An electron in a layer with image forces, a magnetic field and a Neumann wall: Temple and Lehmann bounds

In effective atomic units, H = −½ d²/dz² + 0.25/z + 0.125z² acts in the 1D continuum region 0 < z < 2, with ψ = 0 at z = 0 and ∂ψ/∂z = 0 at z = 2. The 1/z term is the repulsion from an image charge. A magnetic field B = 0.5 lies in the plane of the walls, and the momentum along them centres its parabola at z = 0. Enclose E, the lowest level.

Bounds, including intermediate ones, are rounded outwards (lower ones down, upper ones up). Gaps and percentages come from the printed numbers.

If E < ρ ≤ E₂, the second level, then (H − E)(H − ρ) ≥ 0. That gives Temple's E ≥ ⟨H⟩ − variance/(ρ − ⟨H⟩) whenever ⟨H⟩ < ρ. Since 0.25/z + 0.125z² ≥ 0.375, and the second level without it is at least 2.775, E₂ ≥ 3.150. Rounding down, take ρ = 3.1.

Put z = 2x and write ψ = f(x). On 0 < x < 1,
  Hf = [−x f″ + (1 + 4x³)f]/(8x).
The measure is dx, and f needs f(0) = 0 and f′(1) = 0. The first three basis functions are
  f₁ = 2x − x²,  Hf₁ = 1/2 − (1/8)x + x³ − ½x⁴
  f₂ = 3x² − 2x³,  Hf₂ = −3/4 + (15/8)x − (1/4)x² + (3/2)x⁴ − x⁵
  f₃ = 4x³ − 3x⁴,  Hf₃ = −3x + 5x² − (3/8)x³ + 2x⁵ − (3/2)x⁶
i, j | ⟨fᵢ, fⱼ⟩ | ⟨fᵢ, Hfⱼ⟩ | ⟨Hfᵢ, Hfⱼ⟩
1, 1 | 8/15 | 1409/3360 | 7241/20160
1, 2 | 13/30 | 53/160 | 8363/40320
2, 2 | 13/35 | 3323/10080 | 5289/12320
1, 3 | 38/105 | 463/1680 | 43973/221760
2, 3 | 9/28 | 311/1008 | 64397/147840
3, 3 | 2/7 | 69809/221760 | 109873/192192

Alone, f₁ has ⟨H⟩ = 1409/1792 ≈ 0.7863 and variance 0.05523. Subtracting 0.05523/2.314 ≈ 0.0239 gives E ≥ 0.7624.
The 2×2 secular equation 43680ε² − 188368ε + 120725 = 0 has roots 0.78311 and 3.5294 (rounded up), so E ≤ 0.78311. Lehmann's vector, which maximizes the Temple bound, is near
  f = 2f₁ + f₂ = 4x + x² − 2x³,
  Hf = 1/4 + (13/8)x − (1/4)x² + 2x³ + ½x⁴ − x⁵,
with ⟨H⟩ = 33587/42720 ≈ 0.78621 and variance 0.01793. Subtracting 0.01793/2.314 ≈ 0.00775 gives E ≥ 0.77846.
The 3×3 secular equation ε³ − 13.59253ε² + 41.61897ε − 24.69212 ≈ 0 has roots 0.78111, 3.3364 and 9.4752 (rounded up), so E ≤ 0.78111. Lehmann's vector is near
  f = 15f₁ + 11f₂ − 6f₃ = 30x + 18x² − 46x³ + 18x⁴,
  Hf = −3/4 + (147/4)x − (131/4)x² + (69/4)x³ + 9x⁴ − 23x⁵ + 9x⁶,
with ⟨H⟩ ≈ 0.781144 and variance 2.762e-4. Subtracting 2.762e-4/2.319 ≈ 0.000119 gives E ≥ 0.781025.

More polynomials close the gap, which is given relative to Δ = E₂ − E ≈ 2.52:
functions | Ritz upper | Temple with Ritz's vector | Lehmann lower | gap/Δ | seconds
1 | 0.787 | 0.762 | 0.762 | 0.0099 | 0.001
2 | 0.7832 | 0.7733 | 0.7789 | 0.0017 | 0.002
3 | 0.781101 | 0.780933 | 0.781027 | 2.9e-5 | 0.003
4 | 0.781096 | 0.781047 | 0.781070 | 1.0e-5 | 0.005
6 | 0.781093398 | 0.781093314 | 0.781093355 | 1.7e-8 | 0.007

The lower bound that each floor gives, with three functions (the last is min Hψ/ψ for a polynomial with one node):
floor | ρ | Lehmann
potential's minimum | 3.15 | 0.7810314
local energy | 3.3 | 0.7810458
At ρ = 3.1, raising the lower bound from 0.781027 to 0.781093355 closes 90% of the 3-function gap.

Local-energy bounds on the same level as the outer wall moves:
outer wall's z | lower | upper
1.4 | 1.0533 | 1.0534
1.8 | 0.8259 | 0.8260
2 | 0.7810 | 0.7811
2.6 | 0.7784 | 0.7785